Zero-range trimers of two identical ¹⁶⁸Er bosons and one ¹³³Cs atom

Two identical ¹⁶⁸Er bosons and one ¹³³Cs atom are at rest in the continuum, with orbital angular momentum L = 0. Units are such that ħ²/2m = 19/24 and 1. The ¹⁶⁸Er–¹³³Cs pairs alone have zero-range s-wave forces, which act only while the third particle's wave number q is below Λ = 1. The scattering length is a = −30, −200, −1000, ∞, 1000, 200 or 20. Enclose the trimers' energies E = −B.

Bounds and ranges are rounded outwards (lower ends down, upper ends up), with λ rounded up. Percentage excesses and successive ratios come from the printed bounds.

Counting levels. Below the dimer threshold, the number of levels under −B equals the number of eigenvalues above 1 of the Skorniakov–Ter-Martirosian kernel K(q, q′) on 0 < q < Λ (Birman–Schwinger). With k = ħ²/2m, a pair ij and its spectator l have kinetic energy κp² + νq², where κ = kᵢ + kⱼ and ν = kₗ + kᵢkⱼ/κ, and d(q) is the pair's inverse scattering amplitude. Passing a particle k from a pair κ to a pair κ′ contributes w/(π sin φ) times the Legendre function Q₀(z) = artanh(1/z), where sin φ = k/√(κκ′) and w counts the exchanges:
¹⁶⁸Er–¹³³Cs has κ = 43/24 and ν ≈ 1.234, so d(q) = √(0.6885q² + (24/43)B) − 1/a;
w = 1 and sin φ ≈ 0.5581 give K ≈ 0.5703 Q₀[((43/24)q² + (43/24)q′² + B)/(2qq′)]/√(d(q) d(q′)).
These decimals are rounded, and everything is calculated from the unrounded κ, ν and sin φ.

Scale invariance. At B = 1/a = 0 and without the cut-off, K multiplies q^(is − 1/2) by 2w sinh(φs)/[s sin 2φ cosh(πs/2)]. At s = 0 and φ ≈ 0.59214 this becomes 2wφ/sin 2φ, which is at most λ = 1.279. It falls to 1 at s₀ ∈ [0.47830, 0.47831], so when every a is infinite there is an Efimov tower, with energy ratios tending to exp(2π/s₀) ≈ 5.1×10⁵. Since Q₀ is positive and falls as B grows, Schur's test rules out levels below −B if d(q) ≥ λq√(ν/κ) for all q < Λ. Take a = ∞. The worst q is Λ, so B ≤ κ(λΛ√(ν/κ) + 1/a)² − νΛ² ≤ 0.785.

Sharper tests. A trace of K² or K⁴ below 1 also excludes levels. For two-sided bounds, K is interpolated at n Gauss points on each of about 11 panels (more at shallower depths). Analyticity bounds the error in the Hilbert–Schmidt norm by a δ ∝ 3⁻ⁿ, and no eigenvalue moves by more. For the lowest level:
test | B ≥ | B ≤ | its excess over the best lower bound | time
Schur's test | – | 0.785 | 1.2×10⁶% | <0.01 s
tr K² < 1 | – | 0.000736 | 996% | 0.04 s
tr K⁴ < 1 | – | 0.000118 | 76% | 0.06 s
n = 7, δ ≈ 0.17 | – | 0.00458 | 6719% | 0.04 s
n = 10, δ ≈ 0.0064 | 5.2×10⁻⁵ | 8.5×10⁻⁵ | 27% | 0.08 s
n = 14, δ ≈ 7.9×10⁻⁵ | 6.697×10⁻⁵ | 6.737×10⁻⁵ | 0.30% | 0.1 s
n = 19, δ ≈ 3.2×10⁻⁷ | 6.71691×10⁻⁵ | 6.71718×10⁻⁵ | 0.0040% | 0.2 s
At that level K's largest eigenvalues in size are about 1.000, 0.558, 0.277, 0.135 and 0.067; all but the 1 are slack in the traces. As the depth below threshold shrinks, the three highest eigenvalues rise (uncertified; the trace runs over all, unrounded):
depth | first | second | third | tr K²
0.007 | 0.7412 | 0.2461 | 0.0767 | 0.6166
0.0007 | 0.8979 | 0.4095 | 0.1687 | 1.008
7×10⁻⁵ | 0.9986 | 0.5554 | 0.2749 | 1.405
7×10⁻⁶ | 1.065 | 0.6768 | 0.3820 | 1.802
7×10⁻⁷ | 1.112 | 0.7751 | 0.4827 | 2.199
7×10⁻⁹ | 1.169 | 0.9176 | 0.6543 | 2.994
7×10⁻¹¹ | 1.202 | 1.011 | 0.7856 | 3.789

The spectrum, with n = 19 (14 for the last column) and up to five levels. Depths are measured from the threshold.
a | threshold B | depths of the levels | any other is shallower than
−30 | 0 | none found | 1×10⁻¹¹
−200 | 0 | none found | 1×10⁻¹¹
−1000 | 0 | [2.825×10⁻⁵, 2.826×10⁻⁵] | 1×10⁻¹¹
∞ | 0 | [6.7169×10⁻⁵, 6.7172×10⁻⁵]; [1.3246×10⁻¹⁰, 1.3249×10⁻¹⁰] | 1×10⁻¹¹
1000 | 1.792×10⁻⁶ | [0.0001137, 0.0001138]; [1.227×10⁻⁷, 1.228×10⁻⁷] | 2×10⁻¹⁰
200 | 4.479×10⁻⁵ | [0.0003417, 0.0003418] | 4×10⁻⁹
20 | 0.004479 | [0.004701, 0.004702] | 4×10⁻⁷
At a = ∞ successive ratios lie in [5.069×10⁵, 5.072×10⁵], against the limit of about 5.1×10⁵. At a = −1000 the trimer is Borromean, as no pair binds.